Contact forces on a line: energy bounds for AAABBB with masses 2 : 1

Particles on a continuous line, at zero total momentum, have H = Σpᵢ²/2mᵢ − Σgᵢⱼ δ(xᵢ − xⱼ), with ħ = 1, masses m_A = 2 and m_B = 1, and couplings g_AA = 1, g_AB = 2 and g_BB = 0. Like particles are bosons. Bound the bottom E of the spectrum of AAABBB, and test its stability.

Bounds given as decimals are rounded outwards (lower ones down, upper ones up), and decimal values of ε down. Percentages come from the printed numbers.

Pairs. If the kinetic energy is shared out as Σaᵢⱼpᵢⱼ², with pᵢⱼ conjugate to xᵢ − xⱼ, each attractive pair contributes at least −g²/4a. With μ the reduced mass, the naive a = 1/(10μ) drops the pairs' overall motion, and Hall and Post's a = (mᵢ + mⱼ)/(2μΣm) does not. Their optimized version also mixes spectators' momenta into each pᵢⱼ (particles are numbered alphabetically). Percentages are gaps to the best upper bound, relative to its size.
The attractive pairs AA and AB get a = (1/10, 3/20) and E ≥ 3 × (−5/2) + 9 × (−20/3) = −135/2 (165%), or a = (2/9, 1/4) and E ≥ 3 × (−9/8) + 9 × (−4) = −315/8 (54%). With p₁₂ = (p₁ − p₂)/2 and p₁₄ = (p₁ − p₄)/2 + (4/31)(p₂ + p₃) + (1/5)(p₅ + p₆), the shares can be a = (0.14642, 0.33954), rounded down, and E ≥ −31.63 (24%).

Orderings. Cut space into the orderings of the particles, and split each contact's g into shares y and y′ for the two orderings that meet there. In one ordering, give the particles numbers u that step up by y from left to right. Completing the squares |∂ᵢΨ + 2mᵢuᵢΨ|², with Σmu shifted to 0, absorbs those shares and leaves the energy ε = −2[Σmu² − (Σmu)²/Σm], so E ≥ min ε. One choice is y = g/2. Another is Barta's, 2mᵢuᵢ = −∂ᵢ ln ψ for ψ = exp(−Σκᵢⱼ|xᵢ − xⱼ|) with κ = μg, and then ε is ψ's local energy. Mirror images are counted together.
Here κ = 1 (AA), 4/3 (AB) and 0 (BB).
ordering | ε for y = g/2 | 2mu from ψ | its ε
AAABBB | −11 | −6, −4, −2, 4, 4, 4 | −38
AABABB | −295/9 | −6, −4, 4/3, 2/3, 4, 4 | −30
AABBAB | −223/9 | −6, −4, 4/3, 4/3, 10/3, 4 | −230/9
AABBBA | −15 | −6, −4, 4/3, 4/3, 4/3, 6 | −74/3
ABAABB | −250/9 | −6, −4/3, −4/3, 2/3, 4, 4 | −238/9
ABABAB | −52 | −6, −4/3, −4/3, 4/3, 10/3, 4 | −22
ABABBA | −340/9 | −6, −4/3, −4/3, 4/3, 4/3, 6 | −190/9
ABBAAB | −205/9 | −6, −4/3, −4/3, 4/3, 10/3, 4 | −22
BAAABB | −15 | −4, −10/3, −4/3, 2/3, 4, 4 | −82/3
BAABAB | −313/9 | −4, −10/3, −4/3, 4/3, 10/3, 4 | −206/9
Halving is limited by ABABAB, where u = (0, 1, 2, 3, 4, 5) and E ≥ −2[75 − 21²/9] = −52 (104%). Barta's choice is limited by AAABBB, and gives E ≥ −38 (49%).

Best shares. Maximizing min ε, with y + y′ ≥ g at each contact, is a convex problem, whose solution is rounded here. The last column compares its multipliers with the orderings' probabilities in the best one-term trial state, each rounded so that they add up to 1.
ordering | y | ε | probability
AAABBB | 0.5, 0.5, 1.931, 0, 0 | −25.64 | 0.085 / 0.068
AABABB | 0.5, 1.28, 0.069, 1.386, 0 | −25.62 | 0.094 / 0.084
AABBAB | 0.5, 1.425, 0, 0.614, 0.911 | −25.65 | 0.083 / 0.083
AABBBA | 0.5, 1.554, 0, 0, 1.089 | −25.64 | 0.049 / 0.053
ABAABB | 0.683, 0.72, 0.5, 1.515, 0 | −25.65 | 0.111 / 0.106
ABABAB | 0.783, 0.575, 0.828, 0.485, 0.998 | −25.63 | 0.100 / 0.105
ABABBA | 0.883, 0.446, 1, 0, 1.002 | −25.63 | 0.060 / 0.068
ABBAAB | 0.905, 0, 1.172, 0.5, 1.117 | −25.64 | 0.097 / 0.105
BAAABB | 1.317, 0.5, 0.5, 1.644, 0 | −25.64 | 0.166 / 0.165
BAABAB | 1.217, 0.5, 1, 0.356, 1.095 | −25.63 | 0.155 / 0.163
So E ≥ −25.65, and with six decimals in y, E ≥ −25.64 (0.59%, 0.1 s).

Upper bounds. The state exp(−Σ c × gap between neighbours) is continuous if each rate c depends only on the two groups that the gap separates, and an ordering then has weight Π1/c, as does its mirror image.
Barta's ψ has c = 6 (A|AABBB), 4 (B|AAABB), 10 (AA|ABBB), 22/3 (AB|AABB), 8 (BB|AAAB), 12 (AAA|BBB) and 26/3 (AAB|ABB), and the weighted mean of its ε gives E ≤ −25.30. Rates (6.2, 4, 9.8, 7.7, 7.6, 11, 8.9) give −25.45, and a sum of six such terms gives −25.49 (9.7 s).

Result. The same method bounds the fragments, whose energies are the break-up thresholds. For the whole cluster, −25.64 ≤ E ≤ −25.49. The thresholds obey E(AAABB) ≥ −17.09, E(AABBB) ≥ −12.75, E(AABB) + E(AB) ≥ −9.69 and E(AAAB) + E(BB) ≥ −9.12, and the rest are no lower than the last, so AAABBB is stable by at least 8.4.